The order of the low levels of LiHe₃⁷⁺ (line with spacings R, 2R/3 and R, R = 1 bohr)

Two electrons move in the continuum around fixed nuclei: Li, He(1), He(2) and He(3) lie on a line in that order, with spacings R, 2R/3 and R, where R = 1. In atomic units Ĥ = h₁ + h₂ + 1/r₁₂, with h = −∇²/2 − 3/r_Li − 2/r_He(1) − 2/r_He(2) − 2/r_He(3). Energies omit the nuclear repulsion, 4/0.6667 + 4/1 + 6/1 + 4/1.6667 + 6/1.6667 + 6/2.6667 ≈ 24.250. The point group is C∞v, of whose rotations about the z axis only multiples of 45° are used to sort the states. Levels are numbered 1¹Σ⁺, 2¹Σ⁺, … in each sector. How much of their order can be proved?

Bounds are rounded outwards (lower ones down, upper ones up). Gaps come from the printed numbers.

The states of h below −2.06 are counted by the eigenvalues above 1 of its Birman–Schwinger kernel. Expanding that in 2024 Sturmians, with a bound on the rest, shows that eigenvalue number 26 is at most 0.987, so there are only 25: 9×σ + 5×π + 2×δ + φ. Gaussian orbitals |i⟩ approximate those, and δ + 5×σ + 3×π more allow for correlation. Bounds on their residuals prove h ≥ Σ eᵢ|i⟩⟨i| − 2.06(1 − P), where P projects on all 38. These are the main ones used below, with their radius about the centre of charge, their mean inverse distance from each kind of centre (which shows where they sit) and their e:

orbital | √⟨r²⟩ | ⟨1/r_Li⟩ | ⟨1/r_He(1)⟩ | ⟨1/r_He(2)⟩ | ⟨1/r_He(3)⟩ | e
1σ | 0.815 | 1.43 | 2.02 | 1.55 | 0.63 | −9.371
2σ | 1.11 | 2.18 | 1.19 | 1.39 | 0.67 | −8.185
3σ | 1.30 | 0.87 | 1.24 | 1.17 | 1.63 | −6.378
1π | 1.20 | 0.77 | 1.06 | 0.96 | 0.59 | −5.063
4σ | 1.4 | 0.86 | 1.11 | 1.41 | 1.31 | −4.646

Without repulsion a configuration has its bare energy, the sum of its e. A state with an electron outside P is only known to lie above −9.371 − 2.06 = −11.431, a ceiling on every bound from these orbitals. Bazley's projection restores part of the repulsion: by Cauchy–Schwarz, 1/r₁₂ is at least the operator that is (Q r₁₂ Q)⁻¹ on a set Q of configurations and 0 elsewhere, so that replacement lowers every level. Here Q holds all 1444 products, and the true Ĥ in the same space gives upper bounds (48 s). Each gap is relative to the level's distance below the one-electron ion at −9.366.

level | leading configuration (uncertified) | its bare energy | lower | upper | gap
1¹Σ⁺ | (1σ)² 95% | −9.371 − 9.371 = −18.742 | −17.553 | −17.494 | 0.73%
1³Σ⁺ | 1σ 2σ 99% | −9.371 − 8.185 = −17.556 | −16.809 | −16.792 | 0.23%
2¹Σ⁺ | 1σ 2σ 93% | −9.371 − 8.185 = −17.556 | −16.197 | −16.102 | 1.4%
3¹Σ⁺ | (2σ)² 73% | −8.185 − 8.185 = −16.370 | −15.299 | −15.220 | 1.3%
2³Σ⁺ | 1σ 3σ 98% | −9.371 − 6.378 = −15.749 | −15.022 | −14.995 | 0.48%
4¹Σ⁺ | 1σ 3σ 73% | −9.371 − 6.378 = −15.749 | −14.718 | −14.613 | 2.0%
3³Σ⁺ | 2σ 3σ 97% | −8.185 − 6.378 = −14.563 | −13.911 | −13.881 | 0.66%
1³Π | 1σ 1π 98% | −9.371 − 5.063 = −14.434 | −13.642 | −13.620 | 0.52%
5¹Σ⁺ | 2σ 3σ 87% | −8.185 − 6.378 = −14.563 | −13.634 | −13.547 | 2.1%
1¹Π | 1σ 1π 96% | −9.371 − 5.063 = −14.434 | −13.519 | −13.474 | 1.1%
4³Σ⁺ | 1σ 4σ 97% | −9.371 − 4.646 = −14.017 | −13.248 | −13.213 | 0.91%

The same calculation puts every other level at −13.036 or above, so exactly 5·1 + 1·2 + 4·3 + 1·6 = 25 states lie lower, counting each level's spin and spatial degeneracy. The proved order is 1¹Σ⁺ < 1³Σ⁺ < 2¹Σ⁺ < 3¹Σ⁺ < 2³Σ⁺ < 4¹Σ⁺ < 3³Σ⁺ < {1³Π, 5¹Σ⁺} < 1¹Π < 4³Σ⁺, with overlapping enclosures in braces.

Separate Temple–Lehmann bounds with correlated Gaussians narrow 1¹Σ⁺ to [−17.499267, −17.498654], 1³Σ⁺ to [−16.793019, −16.792704] and 1³Π to [−13.62448, −13.62147].

Where one configuration makes up at least half of both a triplet and a singlet of the same symmetry, the best of these enclosures test Hund's rule. The means are those of the pure configuration in each spin:

configuration | levels | ⟨r₁₂⟩ | ⟨1/r₁₂⟩ | singlet − triplet | lower level
1σ 2σ | 1³Σ⁺, 2¹Σ⁺ | 1.47, 0.852 | 0.775, 1.59 | [0.595704, 0.691019] | triplet
1σ 3σ | 2³Σ⁺, 4¹Σ⁺ | 1.53, 1.44 | 0.772, 1.09 | [0.277, 0.409] | triplet
2σ 3σ | 3³Σ⁺, 5¹Σ⁺ | 1.91, 1.45 | 0.672, 1.07 | [0.247, 0.364] | triplet
1σ 1π | 1³Π, 1¹Π | 1.40, 1.25 | 0.837, 1.04 | [0.10247, 0.15048] | triplet